Relaxation rate of a birth–death process with self-repressed production

A count n = 0, 1, 2, … rises by one at rate b(n) = 40/(n + 2) (self-repressed production) and falls by one at rate d(n) = 0.25n + 40n/(n² + 9) (decay + substrate-inhibited removal). Bound the generator's gap Δ, with no cut-off on n.

Bounds are rounded outwards (lower ones down, upper ones up), and the constant B in Hardy's inequality is rounded up. Percentages come from the printed bounds.

For any observable f, the differences f(n+1) − f(n) decay under a tridiagonal matrix whose row n is −d(n), a(n) = b(n) + d(n+1), −b(n+1). Constants drop out, so its lowest level is Δ. A positive trial vector with successive ratios v(n) gives Chen's Barta-type bound Δ ≥ inf κ(n), κ = a(n) − d(n)/v(n−1) − b(n+1)v(n).
With v = 1, κ = (n⁶ + 7n⁵ + 35n⁴ − 515n³ + 3014n² + 9678n + 23580)/[4(n + 2)(n + 3)(n² + 9)(n² + 2n + 10)], and runs 131/12, 5.74, 2.76, 79/60, 0.685, 0.415, 0.300, 0.250, 0.230, 0.223, 0.221, 0.222, 0.225, …. Its least value is at n = 10, so Δ ≥ 0.221.
With v = 5/4, κ = (n⁷ + 12n⁶ + 30n⁵ + 620n⁴ − 2721n³ + 14348n² + 33330n + 81900)/[20(n + 2)(n + 3)(n² + 9)(n² + 2n + 10)], and runs 91/12, 4.09, 2.09, 17/15, 0.736, 0.592, 0.555, 0.566, 0.598, …. Its least value is at n = 6, so Δ ≥ 0.555.

From π(n+1)/π(n) = b(n)/d(n+1), the equilibrium π runs 0.0115, 0.0541, 0.1084, 0.1461, 0.1579, 0.1476, 0.1234, 0.0938, 0.0653, 0.0418, 0.0246, 0.0134, 0.0067, 0.0031, …, with median 5. Hardy's inequality gives Δ ≥ 1/(4B), where B is the largest product of a tail's probability and the resistance Σ1/(πb) between it and the median. From the unrounded π, the largest on each side are 0.3200 × 1.805 for n ≤ 3 and 0.09182 × 9.030 for n ≥ 9. So Δ ≥ 1/(4 × 0.83) ≥ 0.301.

To force κ ≥ x, take p(n) = b(n+1)v(n) from the pivots p(n) = a(n) − x − b(n)d(n)/p(n−1). Long values of b, d and a are shown to five digits, but used unrounded:
n | b | d | a | p at x = 0.72, rounded down | at 0.73, up
0 | 20 | 0 | 24.25 | 23.53 | 23.52
1 | 40/3 | 4.25 | 1559/78 | 16.85 | 16.85
2 | 10 | 173/26 | 209/12 | 12.74 | 12.74
3 | 8 | 89/12 | 15.4 | 10.02 | 10.02
4 | 20/3 | 7.4 | 2815/204 | 8.155 | 8.146
5 | 40/7 | 485/68 | 527/42 | 6.829 | 6.815
6 | 5 | 41/6 | 1343/116 | 5.854 | 5.835
7 | 40/9 | 763/116 | 7114/657 | 5.114 | 5.088
8 | 4 | 466/73 | 10.25 | 4.536 | 4.502
9 | 40/11 | 6.25 | 9.8061 | 4.075 | 4.028
10 | 10/3 | 1345/218 | 1477/156 | 3.701 | 3.633
11 | 40/13 | 319/52 | 6109/663 | 3.394 | 3.289
12 | 20/7 | 313/51 | 9.0285 | 3.142 | 2.968
13 | 8/3 | 2197/356 | 2189/246 | 2.94 | 2.624
14 | 2.5 | 511/82 | 1375/156 | 2.795 | 2.147
15 | 40/17 | 985/156 | 7900/901 | 2.732 | 1.119
16 | 20/9 | 340/53 | 8.7541 | – | −4.715
As p(15) ≥ (6/5)b(16), continue with v = 6/5. Then κ(16 + j) − 0.72 ≥ (25j⁷ + 2693j⁶ + 122229j⁵ + 3023255j⁴ + 43718340j³ + 364754402j² + 1585204496j + 2623105320)/[600(j + 19)(j + 18)(j² + 32j + 265)(j² + 34j + 298)] ≥ 0, so Δ ≥ 0.72. The pivot −4.715 shows that a finite block has a level at or below 0.73, so Δ ≤ 0.73.

The same two tests, with x optimized:
pivots kept | tail v | Δ ≥ | Δ ≤ | width over the best upper bound | seconds
3 | 5/4 | 0.555 | 8.71 | 1129% | 0.3
7 | 9/7 | 0.569 | 1.96 | 193% | 0.3
10 | 5/4 | 0.686 | 1.05 | 50% | 0.3
13 | 6/5 | 0.7174 | 0.795 | 11% | 0.3
16 | 8/7 | 0.72219 | 0.7323 | 1.4% | 0.3
20 | 10/9 | 0.722370 | 0.72261 | 0.033% | 0.3
23 | 11/10 | 0.722372 | 0.722379 | <0.001% | 0.3

So 0.722372 ≤ Δ ≤ 0.722379, a width of under 0.001% of the upper bound. Hardy reaches 42% of that bound, and v = 5/4 reaches 77%. The test function n has ⟨b⟩/Var n ≈ 6.70/6.44, about 1.44 times that bound (uncertified).